Order of two Bloch levels at Γ in a body-centred cubic lattice with space group Ia3̄d

A particle in the infinite continuum has H = −∇² + V, with

V = 8 C₁
C₁ = sin 4x cos 3y sin z + sin 4x cos y sin 3z + cyclic

Lengths are in units of a/2π and energies of (2πħ/a)²/2m, for a cube of side a. Reciprocal vectors G = (h, j, l) have integer entries with h + j + l even, and |G|² = h² + j² + l².

At Bloch vector k = (0, 0, 0), sector A is odd under (x, y, z) → (x + π/2, z + π/2, y + π/2) and (−y, z, x + π). Sector B is even under (x + π, −y, z), and odd under (−x, y, z + π) and (x + π/2, −z + 3π/2, −y + π/2). Bound their lowest levels, E_A and E_B, and Δ = E_B − E_A. “+ cyclic” adds the two images, under x → y → z → x, of all the terms before it in its sum.

Bounds are rounded outwards (lower ones down, upper ones up), and each term in a sum's upper bound is rounded up. Percentages, and bounds on Δ for this V, come from the printed numbers.

Term by term V ≥ −(8×6) = −48, and subdividing the cell proves V ≥ v = −16.7.

Sector A has symmetrized waves of kinetic energy 2, 10, 12, …, of which nine are needed.

function | kinetic energy t | mean square
f₁ = sin(x + y) + sin(x − y) + cyclic | 2 | 3
f₂ = cos 3x cos 2y sin z + sin 3x cos y cos 2z + cyclic | 14 | 3/4
f₃ = sin(3x + 3y) + sin(3x − 3y) + cyclic | 18 | 3
f₄ = cos 4x sin 3y cos z − cos 4x sin y cos 3z + cyclic | 26 | 3/4
f₅ = cos 5x cos 2y sin z − sin 5x cos y cos 2z + cyclic | 30 | 3/4
f₆ = sin 5x cos 3y − cos 5x sin 3z + cyclic | 34 | 3/2
f₇ = sin 4x sin 4y sin 2z + cyclic | 36 | 3/8
f₈ = sin 5x cos 3y cos 2z + cos 5x cos 2y sin 3z + cyclic | 38 | 3/4
f₉ = cos 5x cos 4y sin z + sin 5x cos y cos 4z + cyclic | 42 | 3/4

C₁f₁ = (1/2) f₂ + (1/2) f₃ − (1/2) f₄ − (1/2) f₅ + (1/2) f₆ + f₇ − (1/2) f₈ − (1/2) f₉
Vf₁ = 4 f₂ + 4 f₃ − 4 f₄ − 4 f₅ + 4 f₆ + 8 f₇ − 4 f₈ − 4 f₉

So f₁ has energy θ = 2, and squared couplings (after normalization) w₂ = 4²/4 = 4, w₃ = 4² = 16, w₄ = 4²/4 = 4, w₅ = 4²/4 = 4, w₆ = 4²/2 = 8, w₇ = 8²/8 = 8, w₈ = 4²/4 = 4 and w₉ = 4²/4 = 4. Orthogonal to f₁, H ≥ t + v ≥ 10 − 16.7 = −6.7. By the Schur complement, any E below −6.7 with Σ w/(t + v − E) ≤ θ − E is a lower bound. At E = −6.71 the sum is 4/4.01 + 16/8.01 + 4/16.01 + 4/20.01 + 8/24.01 + 8/26.01 + 4/28.01 + 4/32.01 ≤ 0.998 + 1.998 + 0.250 + 0.200 + 0.334 + 0.308 + 0.143 + 0.125 = 4.356, and θ − E = 8.71, so E_A ≥ −6.71. Temple's inequality gives nothing from f₁, since −6.7, the bound on the sector's second level, doesn't exceed θ. V averages 0 in f₃, so f₁ + u f₃ has energy (2 + 8 u + 18 u²)/(1 + u²), and u = −0.24 gives E_A ≤ 1.06.

Sector B starts at t = 2, 4, 6, …, of which ten are needed.

function | t | mean square
g₁ = cos y sin z | 2 | 1/4
g₂ = sin x sin 3y sin 2z − cos x sin 2y cos 3z | 14 | 1/4
g₃ = sin 4x cos 2y + sin 4x cos 2z | 20 | 1/2
g₄ = sin 3x sin 3y sin 2z + cos 3x sin 2y cos 3z | 22 | 1/4
g₅ = cos x sin 4y cos 3z + sin x sin 3y sin 4z | 26 | 1/4
g₆ = sin x sin 5y sin 2z + cos x sin 2y cos 5z | 30 | 1/4
g₇ = sin 4x cos 4y − sin 4x cos 4z | 32 | 1/2
g₈ = sin 4x cos 4y cos 2z + sin 4x cos 2y cos 4z | 36 | 1/4
g₉ = sin 3x sin 5y sin 2z − cos 3x sin 2y cos 5z | 38 | 1/4
g₁₀ = sin x sin 5y sin 4z − cos x sin 4y cos 5z | 42 | 1/4

C₁g₁ = −(1/4) g₂ + (1/4) g₃ + (1/4) g₄ + (1/4) g₅ − (1/4) g₆ + (1/4) g₇ − (1/4) g₈ + (1/4) g₉ + (1/4) g₁₀
Vg₁ = −2 g₂ + 2 g₃ + 2 g₄ + 2 g₅ − 2 g₆ + 2 g₇ − 2 g₈ + 2 g₉ + 2 g₁₀

Here θ = 2, and w₂ = 2² = 4, w₃ = 2²×2 = 8, w₄ = 2² = 4, w₅ = 2² = 4, w₆ = 2² = 4, w₇ = 2²×2 = 8, w₈ = 2² = 4, w₉ = 2² = 4 and w₁₀ = 2² = 4. E must stay below 4 − 16.7 = −12.7. At E = −12.71 the sum is 4/10.01 + 8/16.01 + 4/18.01 + 4/22.01 + 4/26.01 + 8/28.01 + 4/32.01 + 4/34.01 + 4/38.01 ≤ 0.400 + 0.500 + 0.223 + 0.182 + 0.154 + 0.286 + 0.125 + 0.118 + 0.106 = 2.094, and θ − E = 14.71, so E_B ≥ −12.71. Temple fails, as −12.7 ≤ θ. V averages 0 in g₃, so g₁ + u g₃ has energy (2 + 8 u + 40 u²)/(1 + 2 u²), and u = −0.11 gives E_B ≤ 1.57.

So far −13.77 ≤ Δ ≤ 8.28, which leaves the order open. Now let P project on a sector's n functions of least kinetic energy, listed above or not. Ritz's upper bound ignores the rest. Schur's lower bound keeps the couplings to them, but lowers V to −16.7 among them. Aronszajn's lowers W = V + 16.7 ≥ 0 to WP(PWP)⁻¹PW, and also bounds the second level, which Temple's inequality needs.

sector | n | Ritz (upper) | Schur | Aronszajn | Temple | (upper − best lower)/splitting | time
A | 1 | 2.00 | −6.71 | −6.71 | no bound | 3381% | 4 ms
A | 3 | 2.00 | −4.83 | −3.75 | no bound | 2232% | 4 ms
A | 8 | 0.66 | −0.82 | −0.62 | −2.76 | 497% | 5 ms
A | 19 | −0.069 | −0.138 | −0.133 | −0.437 | 25% | 6 ms
A | 42 | −0.1150 | −0.1213 | −0.1212 | −0.1727 | 2.4% | 15 ms
A | 94 | −0.120260 | −0.120305 | −0.120304 | −0.120990 | 0.017% | 46 ms
A | 207 | −0.12030012 | −0.12030017 | −0.12030022 | −0.12030140 | 1.9×10⁻⁵% | 85 ms
B | 1 | 2.00 | −12.71 | −12.71 | no bound | 5710% | 3 ms
B | 3 | 2.00 | −8.91 | −8.72 | no bound | 4161% | 5 ms
B | 9 | 1.66 | −2.66 | −1.65 | no bound | 1285% | 5 ms
B | 20 | 0.92 | −0.57 | −0.38 | −62.96 | 505% | 8 ms
B | 44 | 0.189 | 0.118 | 0.123 | −2.000 | 26% | 14 ms
B | 99 | 0.147 | 0.135 | 0.135 | −0.374 | 4.7% | 51 ms
B | 218 | 0.13737 | 0.13726 | 0.13726 | 0.12763 | 0.043% | 0.2 s

Hence 0.25756012 ≤ Δ ≤ 0.25767017, and A is lower. The table's percentages take the splitting as 0.257615145.

First-order perturbation theory gives Δ = 0, missing the splitting. Second order gives 2 − 4/12 − 16/16 − 4/24 − 4/28 − 8/32 − 8/34 − 4/36 − 4/40 ≈ −0.33926 for A, which is provably too low, by about 85% of |Δ|. For B it gives 2 − 4/12 − 8/18 − 4/20 − 4/24 − 4/28 − 8/30 − 4/34 − 4/36 − 4/40 ≈ 0.11727, which is provably too low, by about 7.8% of |Δ|.

With λV in place of V, the two unrounded second-order sums predict Δ ≈ 0.4565 λ².

λ | predicted | certified Δ
−1 | 0.457 | [0.482, 0.483]
0.25 | 0.0285 | [0.0253, 0.0254]
0.5 | 0.114 | [0.0888, 0.0889]
1 | 0.457 | [0.257, 0.258]
2 | 1.83 | [0.354, 0.358]
4 | 7.30 | [0.065, 0.143]